Proving the ground-state spin of a seven-site cluster with 14 bonds as the repulsion varies

The seven sites have one orbital each, and the 14 bonds are 1–2–…–7, 1–4, 1–7, 2–5, 2–6, 2–7, 3–6, 4–6 and 4–7. The Hamiltonian is H = −t Σ hᵢⱼ + U Σ nᵢ↑nᵢ↓, where hᵢⱼ = Σσ (c†ᵢσ cⱼσ + h.c.) hops along a bond. Here t = −1, so energies are in units of |t|.

E(S) is the finite model's lowest energy with six electrons and total spin S. Which spin is lowest at each point of 1.5 ≤ U ≤ 12?

Lower bounds are rounded down, intervals where the spin is proved are rounded inwards, and those that contain a crossing outwards. Percentages come from the printed intervals.

The one-electron levels are −2.627, −1.742, −0.546, 0 (twice), 0.772 and 4.143, so six free electrons close a shell below a gap of 0.546. Values on a grid prove nothing in between, but each E is a minimum of functions linear in U, and so is concave. It therefore lies above the chord through any two lower bounds, between their points, and below the straight line ⟨H(U)⟩ of any one trial state, whose slope is that state's number of doubly occupied sites. The lower bounds below come from verified Cholesky factorizations (the numbers of multiplets are 490 for S = 0 and 588 for S = 1; 2.3 s in all), and the lines from the lowest state at each point, rounded upwards.

U | E(0) ≥ | line above E(0) | E(1) ≥ | line above E(1) | other spins ≥
1.5 | −7.8850 | −9.5411 + 1.1042U | −7.7668 | −9.1108 + 0.8961U | −6.4919
2.2 | −7.1749 | −9.2118 + 0.9259U | −7.1783 | −8.9063 + 0.7856U | −6.0789
3 | −6.5105 | −8.7281 + 0.7393U | −6.5998 | −8.584 + 0.6615U | −5.6805
4 | −5.9607 | −7.5905 + 0.4075U | −6.0113 | −8.0866 + 0.5189U | −5.2955
4.5 | −5.7683 | −7.4038 + 0.3635U | −5.7679 | −7.8198 + 0.456U | −5.1459
5 | −5.5963 | −7.2226 + 0.3253U | −5.5542 | −7.5533 + 0.3999U | −5.0203
6 | −5.3036 | −6.8814 + 0.263U | −5.2391 | −6.6832 + 0.2408U | −4.8265
8 | −4.8694 | −6.2965 + 0.1784U | −4.8585 | −6.0507 + 0.1491U | −4.5860
9 | −4.7060 | −6.0516 + 0.1496U | −4.7247 | −5.8048 + 0.1201U | −4.5080
12 | −4.3504 | −5.4735 + 0.0936U | −4.4516 | −5.2763 + 0.0688U | −4.3560

The lines above E(1) from U = 9 and 12 meet at U ≈ 10.302, at a height of −4.5675. The nearest rival chord, under E(0), is at −4.5517 there and clears both ends too, so S = 1 on that whole interval. Between U = 8 and 6, the chord under E(1) minus the line −6.2965 + 0.1784U above E(0) goes from 0.0108 to −0.0130, which gives S = 0 from 8 down to 7.10. Between U = 9 and 8, the chord under E(0) minus the line −5.8048 + 0.1201U above E(1) goes from 0.0179 to −0.0254, which gives S = 1 from 9 down to 8.59. The points were chosen one at a time, each near the middle of a long stretch that was still open. Using every interval's chords and the lines from its two ends, they decide this much:

point added | proved | share of the range left open
1.5 and 12 | S = 0 on (1.5, 1.64); S = 1 on (11.63, 12) | 95%
8 | S = 0 on (1.5, 1.67) and (7.96, 8.14); S = 1 on (10.36, 12) | 81%
4 | S = 0 on (1.5, 1.79) and (7.91, 8.14); S = 1 on (3.8, 4.2) and (10.36, 12) | 76%
6 | S = 0 on (1.5, 1.79), (5.48, 6.88) and (7.1, 8.14); S = 1 on (3.8, 4.26) and (10.36, 12) | 54%
9 | S = 0 on (1.5, 1.79), (5.48, 6.88) and (7.1, 8.24); S = 1 on (3.8, 4.26) and (8.59, 12) | 36%
3 | S = 0 on (1.5, 1.86), (5.48, 6.88) and (7.1, 8.24); S = 1 on (2.66, 4.26) and (8.59, 12) | 25%
5 | S = 0 on (1.5, 1.86), (4.69, 6.88) and (7.1, 8.24); S = 1 on (2.66, 4.32) and (8.59, 12) | 17%
2.2 | S = 0 on (1.5, 2.15), (4.69, 6.88) and (7.1, 8.24); S = 1 on (2.19, 4.32) and (8.59, 12) | 9.3%
4.5 | S = 0 on (1.5, 2.15), (4.5, 6.88) and (7.1, 8.24); S = 1 on (2.19, 4.49) and (8.59, 12) | 5.9%

The singlet and the triplet cross somewhere in 2.15 ≤ U ≤ 2.19. At U = 2.2 their lines' slopes are 0.9259 and 0.7856, so raising U favours the triplet. The triplet and the singlet cross somewhere in 4.49 ≤ U ≤ 4.50. At U = 4.5 their lines' slopes are 0.456 and 0.3635, so raising U favours the singlet. The singlet and the triplet cross somewhere in 8.24 ≤ U ≤ 8.59. At U = 8 their lines' slopes are 0.1784 and 0.1491, so raising U favours the triplet.